# Onsager's bound, improved by the squares of the random-phase approximation: the out-of-plane π electrons of propadienone

Propadienone (C₃H₂O, SMILES C=C=C=O, with its heavy atoms numbered from the left). Bond lengths in Å: C1–C2 1.31; C3–O 1.17. We keep 4 electrons in 4 localized RHF/6-31G orbitals, and freeze the other 24. Filled in the mean field: 1 = π(C3–O), 2 = π(C1–C2). Empty: 3 = π*(C3–O), 4 = π*(C1–C2). The exchange integrals (pq|pq) listed below are rounded up, to keep the repulsion positive.

H = Σ h_pq E_pq + ½ Σ (pq|rs) (E_pq E_rs − δ_qr E_ps), where E_pq = a†_p↑ a_q↑ + a†_p↓ a_q↓. It is defined by these rounded integrals, in millihartree, with h_pq = h_qp and (pq|rs) = (qp|rs) = (rs|pq). Any others are zero.
h11 = −1600, h22 = −1316, h33 = −1164, h44 = −952, h12 = −89, h13 = 25, h14 = −28, h23 = −58, h24 = 108, h34 = 110
(11|11) = 598, (11|22) = 222, (11|33) = 506, (11|44) = 205, (22|22) = 435, (22|33) = 296, (22|44) = 451, (33|33) = 548, (33|44) = 268, (44|44) = 505
(12|12) = 13, (13|13) = 145, (14|14) = 13, (23|23) = 41, (24|24) = 131, (34|34) = 16
(11|12) = 24, (11|13) = −113, (11|14) = 53, (11|23) = 60, (11|24) = −39, (11|34) = −17, (22|12) = −10, (22|13) = 53, (22|14) = −22, (22|23) = −44, (22|24) = −25, (22|34) = 29, (33|12) = 41, (33|13) = 12, (33|14) = 33, (33|23) = 68, (33|24) = −66, (33|34) = 6, (44|12) = −21, (44|13) = 44, (44|14) = −32, (44|23) = −57, (44|24) = 15, (44|34) = 24
(12|13) = 19, (12|14) = 5, (12|23) = 19, (12|24) = −20, (12|34) = 2, (13|14) = −22, (13|23) = 10, (13|24) = −12, (13|34) = 20, (14|23) = 11, (14|24) = −18, (14|34) = −1, (23|24) = −3, (23|34) = −10, (24|34) = −33

Proved bounds are rounded outwards, the gaps between them come from the printed numbers, and a number after “at most” is rounded up. Means, estimates and other approximate numbers below are rounded one at a time, so a list of them can miss its exact total in the last digit, and one that shows as zero may just be small. The bounds and gains that are used to compare choices come from unrounded coefficients, so a proof with rounded ones can differ from them. Choices that are combined are tuned again together, so their gains do not simply add.

The aim is to bound the lowest energy E of 4 electrons from below, by writing H as nonnegative operators plus a one-electron operator. Write E12 for E_pq with p = 1 and q = 2, n1 = E11, T12 = E12 + E21 and |A|² = A†A.

## The repulsion as a sum of squares

Measure the densities from their mean-field values: δn1 = n1 − 2, δn2 = n2 − 2, δn3 = n3 and δn4 = n4. Let X_pq be δn_p for p = q and T_pq for p < q, and W = ½ Σ (pq|rs) X_pq X_rs, summed over p ≤ q and r ≤ s. Then H − W = Σ h_pq E_pq + J − S. Here J is the mean field's Hartree potential less its Hartree energy, and S = ½ Σ (pr|rq) E_pq is the self-interaction:
J = −2954 + 1640 n1 + 1314 n2 + 1604 n3 + 1312 n4 + 28 T12 − 120 T13 + 62 T14 + 32 T23 − 128 T24 + 24 T34
S = 384.5 n1 + 310 n2 + 375 n3 + 332.5 n4 + 3 T12 − 41.5 T13 + 10.5 T14 + 5 T23 − 7.5 T24 + 2.5 T34

Completing the square in each X in turn (a Cholesky factorization) writes W as a sum of squares of Hermitian operators, whose weights are all positive: δn1 299, δn2 176, δn3 43, δn4 16, T12 1.3, T13 9.4, T14 1.1, T23 1.5, T24 0.57, T34 0.51. Dropping W, as Onsager did, leaves
H ≥ −2954 − 344.5 n1 − 312 n2 + 65 n3 + 27.5 n4 − 64 T12 − 53.5 T13 + 23.5 T14 − 31 T23 − 12.5 T24 + 131.5 T34
A one-electron operator is least when the lowest eigenvectors of its matrix are filled with two electrons each. Its eigenvalues, rounded down, are −404.4, −265.4, −76.3 and 181.9, so E ≥ −2954 − 2·404.4 − 2·265.4 = −4293.6. Here and below, weights and slacks are shown rounded, but the weights' signs and the bounds on the eigenvalues were checked in exact arithmetic.

## A trial state

H is small enough to diagonalize numerically, so we use the ground state and its energy to choose a short trial state, allowing up to seven configurations and 26 determinants in all. For an upper bound, mix these configurations, where |02↑↓⟩ means a†_2↑ a†_2↓ a†_3↑ a†_4↓ acting on the vacuum, and so on:
φ1 = |2200⟩
φ2 = |2002⟩
φ3 = |0220⟩
φ4 = |02↑↓⟩ − |02↓↑⟩
φ5 = |↑↓02⟩ − |↓↑02⟩
φ6 = |↑↑↓↓⟩ − 2|↑↓↑↓⟩ + |↑↓↓↑⟩ + |↓↑↑↓⟩ − 2|↓↑↓↑⟩ + |↓↓↑↑⟩
φ7 = |20↑↓⟩ − |20↓↑⟩
The determinant |2200⟩ has the energy −2·1600 − 2·1316 + 598 + 435 + 4·222 − 2·13 = −3937. By the Slater–Condon rules, the lower triangle of ⟨φi|H + 3937|φj⟩ is
φ1: 0
φ2: 131, 730
φ3: 145, 0, 1062
φ4: −44, 0, 354, 2460
φ5: 36, −178, 0, 32, 2050
φ6: 66, −12, −12, 534, −1008, 7422
φ7: −6, 244, 0, 26, −14, 162, 1534
Take ψ = 100 φ1 − 19 φ2 − 14 φ3 + 4 φ4 − 4 φ5 − 2 φ6 + 3 φ7. Then ⟨ψ|H + 3937|ψ⟩ = −533248 and ⟨ψ|ψ⟩ = 10687, so E ≤ −3937 − 533248/10687 ≤ −3986.8.

## Where the slack is

Dropping W treats every X as if it could stay at zero. But in |2200⟩ a transition density T_ia, from an orbital i to an emptier orbital a, has ⟨T_ia²⟩ = n_i − n_a, so the loss should be near ½ Σ (n_i − n_a)(ia|ia) = 145 + 13 + 41 + 131 = 330. The bounds are in fact about 306.8 apart, of which ⟨W⟩ in ψ is 242.7, and 64.0 is the one-electron operator's mean in ψ above its minimum. Rounding accounts for the remaining 0.1.

## Squares that nearly vanish on the ground state

The de-excitation E_ia gives zero on the mean-field state, so a square built around it wastes little. With a little T_ia added, w E_ia + c T_ia = (w + c) E_ia + c E_ai has the form of an annihilation operator of the random-phase approximation. For any C = Σ c_pq X_pq and w > 0,
|w E_ia + C|²/w = w E_ai E_ia + ½ (T_ia C + C T_ia) + C²/w + ½ [E_ai − E_ia, C].
The two middle terms come out of W. The commutator is a one-electron operator, by [E_pq, E_rs] = δ_qr E_ps − δ_ps E_rq. The first term has to be paid for by the gap between the two orbitals' levels, which are the coefficients of n_i and n_a in the bound on H above. The operator E_ai E_ia is at most 2, and vanishes if a is empty or i is full, so for any split w = u + v with u, v ≥ 0,
2u (2 − n_i) + 2v n_a − w E_ai E_ia ≥ 0.
Subtracting this from H raises level i by 2u and lowers level a by 2v. For an estimate take C = c T_ia alone. It uses up the term ½ K T_ia² of W, where K = (ia|ia), when c + c²/w = K/2, and its commutator c (n_a − n_i) then gains c for each electron that i has more than a. The levels meet when 2w + 2c reaches their gap Δ, which gives c = KΔ/(2K + 2Δ).

| excitation i → a | K | Δ | c | w | estimated gain |
| --- | --- | --- | --- | --- | --- |
| 1 → 3 | 145 | 409.5 | 53.5 | 151 | 107 |
| 1 → 4 | 13 | 372 | 6.3 | 180 | 13 |
| 2 → 3 | 41 | 377 | 18.5 | 170 | 37 |
| 2 → 4 | 131 | 339.5 | 47.3 | 122 | 95 |

Excitations that share an orbital have to share its distance from the Fermi level, so begin with the best set that share none, leaving out any that gains under a tenth as much as the largest. That is 1 → 3 and 2 → 4, for an estimated gain of 202. Once T_ia² is used up, W can stay positive only if its other terms with T_ia go too. So each further X_pq enters C with about (ia|pq)/(1 + 2c/w), less whatever any other squares already take of that coupling. Since all the levels have to fit around one Fermi level, we take w and its split into u and v from a numerical optimization of every coefficient, and then tune them to suit this rule for C.

For 1 → 3 take u = 14 and v = 41:
56 − 28 n1 + 82 n3 − 55 E31E13 ≥ 0
|55 E13 + C13|²/55 ≥ 0, with C13 = 41.3 T13 − 45.8 δn1 + 20.8 δn2 + 3.8 δn3 + 17.8 δn4 + 7.3 T12 − 9.1 T14 + 4 T23 − 2.5 T24 + 7.5 T34
½ [E31 − E13, C13] = −41.3 n1 + 41.3 n3 − 2 T12 − 24.8 T13 − 3.75 T14 + 3.65 T23 − 4.55 T34

For 2 → 4 take u = 33 and v = 17:
132 − 66 n2 + 34 n4 − 50 E42E24 ≥ 0
|50 E24 + C24|²/50 ≥ 0, with C24 = 37.3 T24 − 17.3 δn1 − 9.3 δn2 − 26.3 δn3 + 6.7 δn4 − 7.7 T12 − 2.3 T13 − 7.5 T14 − 1.1 T23 − 12.9 T34
½ [E42 − E24, C24] = −37.3 n2 + 37.3 n4 + 3.75 T12 − 3.85 T14 + 6.45 T23 − 8 T24 − 0.55 T34

Subtract all these nonnegative operators from H. An exact Cholesky factorization confirms that what remains of W is still a sum of squares. Its terms in the T_ia² are roughly
0.082 T13² + 3.9 T14² + 20 T23² + 0.26 T24²
Dropping it leaves
H ≥ −3142 − 275.2 n1 − 208.7 n2 − 58.3 n3 − 43.8 n4 − 65.75 T12 − 28.7 T13 + 31.1 T14 − 41.1 T23 − 4.5 T24 + 136.6 T34
Its eigenvalues, rounded down, are −333.3, −171.4, −170.7 and 89.3, so E ≥ −3142 − 2·333.3 − 2·171.4 = −4151.4.

The lower bound is at most 164.6 below the upper bound. Evaluating each nonnegative part in ψ shows where that slack lies.

| part | slack |
| --- | --- |
| the bound on E31E13 | 3.0 |
| the square for 1 → 3 | 34.0 |
| the bound on E42E24 | 4.4 |
| the square for 2 → 4 | 18.7 |
| what remains of W | 49.0 |
| the one-electron part | 55.6 |
| rounding of the total and of the rows above | −0.1 |

## What to add next

- A square for another excitation takes its exchange integral out of W, but competes for the same gaps.
- The bound on E_ai E_ia is loose when both electrons have moved from i to a. Squares of pair operators can put that slack to use. A plain square leaves a loss of K − 2c = K²/(K + Δ), which is roughly twice the pair's true correlation energy, so they should win back about half of that.
- Any sum q of the δn is an integer, so q(q + 1) ≥ 0 and q(q − 1) ≥ 0. Subtracting a multiple of the first spends some of W to lower those orbitals' levels, and of the second to raise them, which can leave more room for u and v.
- A leftover term in T_ia lets the one-electron part mix i and a without paying any repulsion. Centring the squares on another density adds that density's potential, which can cancel the term.

With every coefficient optimized numerically, the inequalities used so far would give about −4150.1. The table has a selection of candidates. The last column is how much each candidate would add to that, optimized in the same way (computed, not proved).

| candidate | evidence | gain |
| --- | --- | --- |
| a square for 1 → 4 | what remains of W's T14² term is 7 in ψ, and level 4 is now 231 above level 1 | 15.6 |
| a square for 2 → 3 | what remains of W's T23² term is 38 in ψ, and level 3 is now 150 above level 2 | 10.6 |
| pair squares for 1 → 3 | ½ K²/(K + Δ) ≈ 19.0 | 16.4 |
| pair squares for 2 → 4 | ½ K²/(K + Δ) ≈ 18.2 | 10.5 |
| an upward shift of levels 1 and 3 | now at −275 and −58 | 0.0 |
| a downward shift of levels 2 and 4 | now at −209 and −44 | 0.0 |
| new centres | T23 has the coefficient −41, and level 3 is now 150 above level 2 | 25.0 |

Go through the best candidates in order of gain, keeping each that still adds enough to those already kept, up to three now and two more in a second and last round. What counts as enough is set afresh in each round, from its best gain and the distance to the upper bound. Take new centres, pair squares for 1 → 3 and a square for 1 → 4, for a bound of about −4102.0.

After that the others would add: a square for 2 → 3, 15.9; pair squares for 2 → 4, 10.9; an upward shift of levels 1 and 3, 0.0; a downward shift of levels 2 and 4, 0.0.

Take a square for 2 → 3 as well, for a bound of about −4086.1.

## The improved proof

Start again from Onsager's form of H, with new weights and with operators D in place of the C. The weights are found as before, and the D follow the same rule as the C. With that rule and the rounding, the proof can fall short of the optimized bound.

With the pair operator P_p = a_p↓ a_p↑, the bound on E_ai E_ia still holds after subtracting 2u |P_i†|² + 2v |P_a|². Put in their place 2u |P_i† + t P_a†|² + 2v |P_a + t P_i|², which nearly vanish if −t is near the amplitude for moving the pair from i to a. Since 2 (P_a†P_i + P_i†P_a) = T_ia² − 2 E_ai E_ia + n_a − n_i, 2|P_i|² ≤ n_i and 2|P_a†|² ≤ 2 − n_a, that gives
2u (2 − n_i) + 2v n_a + ½ s (T_ia² + n_a − n_i) + u t² (2 − n_a) + v t² n_i − w E_ai E_ia ≥ 0,
where s = 2 (u + v) t and w = u + v + s. We round u t² and v t² up.

For 1 → 3 take u = 27, v = 17 and s = 29, so that t ≈ 0.33:
114 − 66.6 n1 + 45.5 n3 + 14.5 T13² − 73 E31E13 ≥ 0
|73 E13 + D13|²/73 ≥ 0, with D13 = 37.9 T13 − 55.8 δn1 + 25.9 δn2 + 4.6 δn3 + 22 δn4 + 8.8 T12 − 10.6 T14 + 4 T23 − 3.5 T24 + 9.5 T34
½ [E31 − E13, D13] = −37.9 n1 + 37.9 n3 − 2 T12 − 30.2 T13 − 4.75 T14 + 4.4 T23 − 5.3 T34

For 2 → 4 take u = 13 and v = 24:
52 − 26 n2 + 48 n4 − 37 E42E24 ≥ 0
|37 E24 + D24|²/37 ≥ 0, with D24 = 33.9 T24 − 14.1 δn1 − 8.7 δn2 − 21.9 δn3 + 5 δn4 − 6.6 T12 − 1.8 T13 − 6.1 T14 − 0.6 T23 − 11.3 T34
½ [E42 − E24, D24] = −33.9 n2 + 33.9 n4 + 3.05 T12 − 3.3 T14 + 5.65 T23 − 6.85 T24 − 0.3 T34

For 1 → 4 take u = 5 and v = 0:
20 − 10 n1 − 5 E41E14 ≥ 0
|5 E14 + D14|²/5 ≥ 0, with D14 = 2 T14 + 10.8 δn1 − 4.5 δn2 + 7.8 δn3 − 6.9 δn4 + T12 − 0.7 T13 + 1.2 T23 − 0.8 T24 + 0.2 T34
½ [E41 − E14, D14] = −2 n1 + 2 n4 + 0.4 T12 − 0.1 T13 + 8.85 T14 + 0.5 T24 − 0.35 T34

For 2 → 3 take u = 0 and v = 16:
32 n3 − 16 E32E23 ≥ 0
|16 E23 + D23|²/16 ≥ 0, with D23 = 11.5 T23 + 24.6 δn1 − 18.3 δn2 + 25.7 δn3 − 22.8 δn4 + 7.1 T12 + 0.9 T13 + 4 T14 − 0.2 T24 − 4.7 T34
½ [E32 − E23, D23] = −11.5 n2 + 11.5 n3 − 0.45 T12 + 3.55 T13 − 22 T23 + 2.35 T24 − 0.1 T34

To recentre, replace each X by X − x in the D and in what remains of W, and each E_ia in its square by E_ia − x_ia/2. These squares stay nonnegative, and the commutators don't change. The x are tuned numerically along with the weights, and x_ia tends to have the opposite sign to the leftover coefficient of T_ia:
−0.2 for δn1, −0.22 for δn2, 0.2 for δn3, 0.22 for δn4, 0.4 for T12, 0.04 for T13, −0.24 for T14, 0.1 for T23, −0.02 for T24, −0.42 for T34
The old squares minus the new ones is linear in the X, and joins the one-electron part. It is Σ (pq|rs) x_pq (X_rs − ½ x_rs) + ½ Σ (w − 2s) x_ia (T_ia − ½ x_ia). That comes to
12.8627 − 15.86 n1 + 5.64 n2 + 16.8 n3 + 9.44 n4 + 7.2 T12 + 34.84 T13 − 6.92 T14 + 13.26 T23 + 9.81 T24 − 1.72 T34

Subtract all these nonnegative operators from H. An exact Cholesky factorization confirms that what remains of W is still a sum of squares. Its terms in the T_ia² are roughly
0.19 T13² + 0.16 T14² + 0.22 T23² + 0.24 T24²
Dropping it leaves
H ≥ −3127.1373 − 243.86 n1 − 234.96 n2 − 45.1 n3 − 46.96 n4 − 57.8 T12 + 8.09 T13 + 15.78 T14 − 5.79 T23 + 1.31 T24 + 135.83 T34
Its eigenvalues, rounded down, are −298.2, −182.2, −181.4 and 90.7, so E ≥ −3127.1373 − 2·298.2 − 2·182.2 = −4087.9373.

The lower bound is at most 101.2 below the upper bound. Evaluating each nonnegative part in ψ shows where that slack lies.

| part | slack |
| --- | --- |
| the bound on E31E13 | 4.5 |
| the square for 1 → 3 | 22.9 |
| the bound on E42E24 | 3.3 |
| the square for 2 → 4 | 23.9 |
| the bound on E41E14 | 0.4 |
| the square for 1 → 4 | 2.7 |
| the bound on E32E23 | 1.3 |
| the square for 2 → 3 | 18.6 |
| what remains of W | 5.0 |
| the one-electron part | 18.3 |
| rounding of the total and of the rows above | 0.3 |

## Result

So, rounding outwards, −4088.0 ≤ E ≤ −3986.8 is proved for this Hamiltonian. The window is 101.2 millihartree wide, against the 49.8 by which the upper bound lies below the mean-field determinant. Diagonalizing in floating point gives E ≈ −3992.7, which isn't part of the proof.

# The same method for the out-of-plane π electrons of propadienone with its C2–C3 bond stretched to 3.00 Å

Propadienone (C₃H₂O, SMILES C=C=C=O, with its heavy atoms numbered from the left), with its C2–C3 bond stretched from 1.27 to 3.00 Å. Bond lengths in Å: C1–C2 1.32; C3–O 1.17. We keep 4 electrons in 4 localized RHF/6-31G orbitals, and freeze the other 24. Filled in the mean field: 1 = π(C3–O), 2 = π(C1–C2). Empty: 3 = π*(C3–O), 4 = π*(C1–C2). The exchange integrals (pq|pq) listed below are rounded up, to keep the repulsion positive.

H = Σ h_pq E_pq + ½ Σ (pq|rs) (E_pq E_rs − δ_qr E_ps), where E_pq = a†_p↑ a_q↑ + a†_p↓ a_q↓. It is defined by these rounded integrals, in millihartree, with h_pq = h_qp and (pq|rs) = (qp|rs) = (rs|pq). Any others are zero.
h11 = −1472, h22 = −1087, h33 = −963, h44 = −794, h12 = −1, h13 = 92, h23 = −1, h24 = 22, h34 = 5
(11|11) = 634, (11|22) = 116, (11|33) = 510, (11|44) = 121, (22|22) = 454, (22|33) = 136, (22|44) = 465, (33|33) = 568, (33|44) = 144, (44|44) = 504
(12|12) = 1, (13|13) = 141, (14|14) = 1, (23|23) = 1, (24|24) = 141, (34|34) = 1
(11|13) = −121, (11|14) = 1, (11|23) = 3, (11|24) = −17, (11|34) = 2, (22|12) = −1, (22|13) = 14, (22|14) = −1, (22|23) = −4, (22|24) = 12, (22|34) = 1, (33|12) = 1, (33|13) = 28, (33|14) = 2, (33|23) = 3, (33|24) = −23, (33|34) = 2, (44|12) = −1, (44|13) = 16, (44|14) = −1, (44|23) = −4, (44|24) = −16, (44|34) = 1
(12|13) = 1, (13|24) = −4, (13|34) = 1, (24|34) = −2

The aim is to bound the lowest energy E of 4 electrons from below, by writing H as nonnegative operators plus a one-electron operator.

## The repulsion as a sum of squares

Measure the densities from their mean-field values: δn1 = n1 − 2, δn2 = n2 − 2, δn3 = n3 and δn4 = n4. Then H − W = Σ h_pq E_pq + J − S.
J = −2640 + 1500 n1 + 1140 n2 + 1292 n3 + 1172 n4 − 2 T12 − 214 T13 − 2 T23 − 10 T24 + 6 T34
S = 388.5 n1 + 298.5 n2 + 355.5 n3 + 323.5 n4 − 0.5 T12 − 46.5 T13 + 0.5 T14 − T23 − 2 T24 + 1.5 T34

Completing the square in each X in turn (a Cholesky factorization) writes W as a sum of squares of Hermitian operators, whose weights are all positive: δn1 317, δn2 216, δn3 77, δn4 14, T12 0.49, T13 9.1, T14 0.48, T23 0.46, T24 55, T34 0.45. Dropping W, as Onsager did, leaves
H ≥ −2640 − 360.5 n1 − 245.5 n2 − 26.5 n3 + 54.5 n4 − 2.5 T12 − 75.5 T13 − 0.5 T14 − 2 T23 + 14 T24 + 9.5 T34
Its eigenvalues, rounded down, are −376.9, −246.2, −11.6 and 56.4, so E ≥ −2640 − 2·376.9 − 2·246.2 = −3886.2.

## A trial state

H is small enough to diagonalize numerically, so we use the ground state and its energy to choose a short trial state, allowing up to seven configurations and 26 determinants in all. For an upper bound, mix these configurations, where |↑2↓0⟩ means a†_1↑ a†_2↑ a†_2↓ a†_3↓ acting on the vacuum, and so on:
φ1 = |2200⟩
φ2 = |2002⟩
φ3 = |0220⟩
φ4 = |↑2↓0⟩ − |↓2↑0⟩
φ5 = |0022⟩
The determinant |2200⟩ has the energy −2·1472 − 2·1087 + 634 + 454 + 4·116 − 2·1 = −3568. By the Slater–Condon rules, the lower triangle of ⟨φi|H + 3568|φj⟩ is
φ1: 0
φ2: 141, 656
φ3: 141, 0, 1032
φ4: −2, 0, 296, 1132
φ5: 0, 141, 141, 0, 1700
Take ψ = 50 φ1 − 10 φ2 − 7 φ3 + 2 φ4 + φ5. Then ⟨ψ|H + 3568|ψ⟩ = −130786 and ⟨ψ|ψ⟩ = 2658, so E ≤ −3568 − 130786/2658 ≤ −3617.2.

## Where the slack is

Dropping W treats every X as if it could stay at zero. But in |2200⟩ a transition density T_ia, from an orbital i to an emptier orbital a, has ⟨T_ia²⟩ = n_i − n_a, so the loss should be near ½ Σ (n_i − n_a)(ia|ia) = 141 + 1 + 1 + 141 = 284. The bounds are in fact about 269.0 apart, of which ⟨W⟩ in ψ is 208.2, and 60.8 is the one-electron operator's mean in ψ above its minimum.

## Squares that nearly vanish on the ground state

| excitation i → a | K | Δ | c | w | estimated gain |
| --- | --- | --- | --- | --- | --- |
| 1 → 3 | 141 | 334 | 49.6 | 117 | 99 |
| 1 → 4 | 1 | 415 | 0.5 | 207 | 1 |
| 2 → 3 | 1 | 219 | 0.5 | 109 | 1 |
| 2 → 4 | 141 | 300 | 48 | 102 | 96 |

Excitations that share an orbital have to share its distance from the Fermi level, so begin with the best set that share none, leaving out any that gains under a tenth as much as the largest. That is 1 → 3 and 2 → 4, for an estimated gain of 195. Once T_ia² is used up, W can stay positive only if its other terms with T_ia go too. So each further X_pq enters C with about (ia|pq)/(1 + 2c/w), less whatever any other squares already take of that coupling.

For 1 → 3 take u = 66 and v = 8:
264 − 132 n1 + 16 n3 − 74 E31E13 ≥ 0
|74 E13 + C13|²/74 ≥ 0, with C13 = 43.6 T13 − 55 δn1 + 6 δn2 + 13 δn3 + 7 δn4 − 0.9 T24
½ [E31 − E13, C13] = −43.6 n1 + 43.6 n3 − 34 T13

For 2 → 4 take u = 12 and v = 79:
48 − 24 n2 + 158 n4 − 91 E42E24 ≥ 0
|91 E24 + C24|²/91 ≥ 0, with C24 = 46.5 T24 − 9 δn1 + 6 δn2 − 11 δn3 − 8 δn4 − 1.1 T13 − T34
½ [E42 − E24, C24] = −46.5 n2 + 46.5 n4 + 0.5 T23 + 7 T24

Subtract all these nonnegative operators from H. An exact Cholesky factorization confirms that what remains of W is still a sum of squares. Its terms in the T_ia² are roughly
1.2 T13² + 0.50 T14² + 0.50 T23² + 0.23 T24²
Dropping it leaves
H ≥ −2952 − 184.9 n1 − 175 n2 − 86.1 n3 − 150 n4 − 2.5 T12 − 41.5 T13 − 0.5 T14 − 2.5 T23 + 7 T24 + 9.5 T34
Its eigenvalues, rounded down, are −200.7, −176.4, −149.1 and −70, so E ≥ −2952 − 2·200.7 − 2·176.4 = −3706.2.

The lower bound is at most 89.0 below the upper bound.

| part | slack |
| --- | --- |
| the bound on E31E13 | 2.8 |
| the square for 1 → 3 | 28.0 |
| the bound on E42E24 | 6.9 |
| the square for 2 → 4 | 8.3 |
| what remains of W | 8.1 |
| the one-electron part | 34.9 |

## What to add next

With every coefficient optimized numerically, the inequalities used so far would give about −3701.8. The table has a selection of candidates. The last column is how much each candidate would add to that, optimized in the same way (computed, not proved).

| candidate | evidence | gain |
| --- | --- | --- |
| a square for 1 → 4 | what remains of W's T14² term is 1 in ψ, and level 4 is now 35 above level 1 | 0.7 |
| a square for 2 → 3 | what remains of W's T23² term is 1 in ψ, and level 3 is now 89 above level 2 | 0.8 |
| pair squares for 1 → 3 | ½ K²/(K + Δ) ≈ 20.9 | 26.7 |
| pair squares for 2 → 4 | ½ K²/(K + Δ) ≈ 22.5 | 15.5 |
| a downward shift of levels 2 and 4 | now at −175 and −150 | 0.0 |
| an upward shift of levels 2 and 4 | now at −175 and −150 | 0.0 |
| new centres | T13 has the coefficient −42, and level 3 is now 99 above level 1 | 41.6 |

Take new centres, pair squares for 1 → 3 and pair squares for 2 → 4, for a bound of about −3632.8.

After that the others would add: a square for 1 → 4, 0.5; a square for 2 → 3, 1.4; a downward shift of levels 2 and 4, 0.0; an upward shift of levels 2 and 4, 0.0. None of these is much more than a tenth of the distance to the upper bound, so stop there.

## The improved proof

Start again from Onsager's form of H, with new weights and with operators D in place of the C.

For 1 → 3 take u = 88, v = 25 and s = 41, so that t ≈ 0.18:
357.8 − 195.6 n1 + 67.6 n3 + 20.5 T13² − 154 E31E13 ≥ 0
|154 E13 + D13|²/154 ≥ 0, with D13 = 39.5 T13 − 80 δn1 + 9 δn2 + 18 δn3 + 10 δn4 + T12 − 1.4 T24 + T34
½ [E31 − E13, D13] = −39.5 n1 + 39.5 n3 − 49 T13 − 0.5 T14 + 0.5 T23

For 2 → 4 take u = 23, v = 68 and s = 41, so that t ≈ 0.23:
94.4 − 63 n2 + 155.3 n4 + 20.5 T24² − 132 E42E24 ≥ 0
|132 E24 + D24|²/132 ≥ 0, with D24 = 38.5 T24 − 12 δn1 + 8 δn2 − 14 δn3 − 10 δn4 − 1.2 T13 − T34
½ [E42 − E24, D24] = −38.5 n2 + 38.5 n4 + 0.5 T23 + 9 T24

To recentre, replace each X by X − x in the D and in what remains of W, and each E_ia in its square by E_ia − x_ia/2. The x are tuned numerically along with the weights, and x_ia tends to have the opposite sign to the leftover coefficient of T_ia:
−0.08 for δn1, −0.1 for δn2, 0.08 for δn3, 0.1 for δn4, 0.12 for T12, 0.08 for T13, 0.52 for T23, −0.02 for T24, −0.14 for T34
The old squares minus the new ones is linear in the X, and joins the one-electron part. It is Σ (pq|rs) x_pq (X_rs − ½ x_rs) + ½ Σ (w − 2s) x_ia (T_ia − ½ x_ia). That comes to
29.9378 − 17.48 n1 + 1.24 n2 + 9.54 n3 + 5 n4 + 0.28 T12 + 26.34 T13 + 0.08 T14 + 0.52 T23 − 6.64 T24 − 0.02 T34

Subtract all these nonnegative operators from H. An exact Cholesky factorization confirms that what remains of W is still a sum of squares. Its terms in the T_ia² are roughly
0.36 T13² + 0.50 T14² + 0.50 T23² + 0.26 T24²
Dropping it leaves
H ≥ −3062.2622 − 142.88 n1 − 142.76 n2 − 124.06 n3 − 134.3 n4 − 2.22 T12 − 0.16 T13 + 0.08 T14 − 2.48 T23 − 1.64 T24 + 9.48 T34
Its eigenvalues, rounded down, are −145.3, −140.9, −140 and −118.1, so E ≥ −3062.2622 − 2·145.3 − 2·140.9 = −3634.6622.

The lower bound is at most 17.5 below the upper bound.

| part | slack |
| --- | --- |
| the bound on E31E13 | 0.6 |
| the square for 1 → 3 | 6.3 |
| the bound on E42E24 | 0.3 |
| the square for 2 → 4 | 0.8 |
| what remains of W | 6.9 |
| the one-electron part | 2.5 |
| rounding of the total and of the rows above | 0.1 |

## Result

So, rounding outwards, −3634.7 ≤ E ≤ −3617.2 is proved for this Hamiltonian. The window is 17.5 millihartree wide, against the 49.2 by which the upper bound lies below the mean-field determinant. Diagonalizing in floating point gives E ≈ −3617.6, which isn't part of the proof.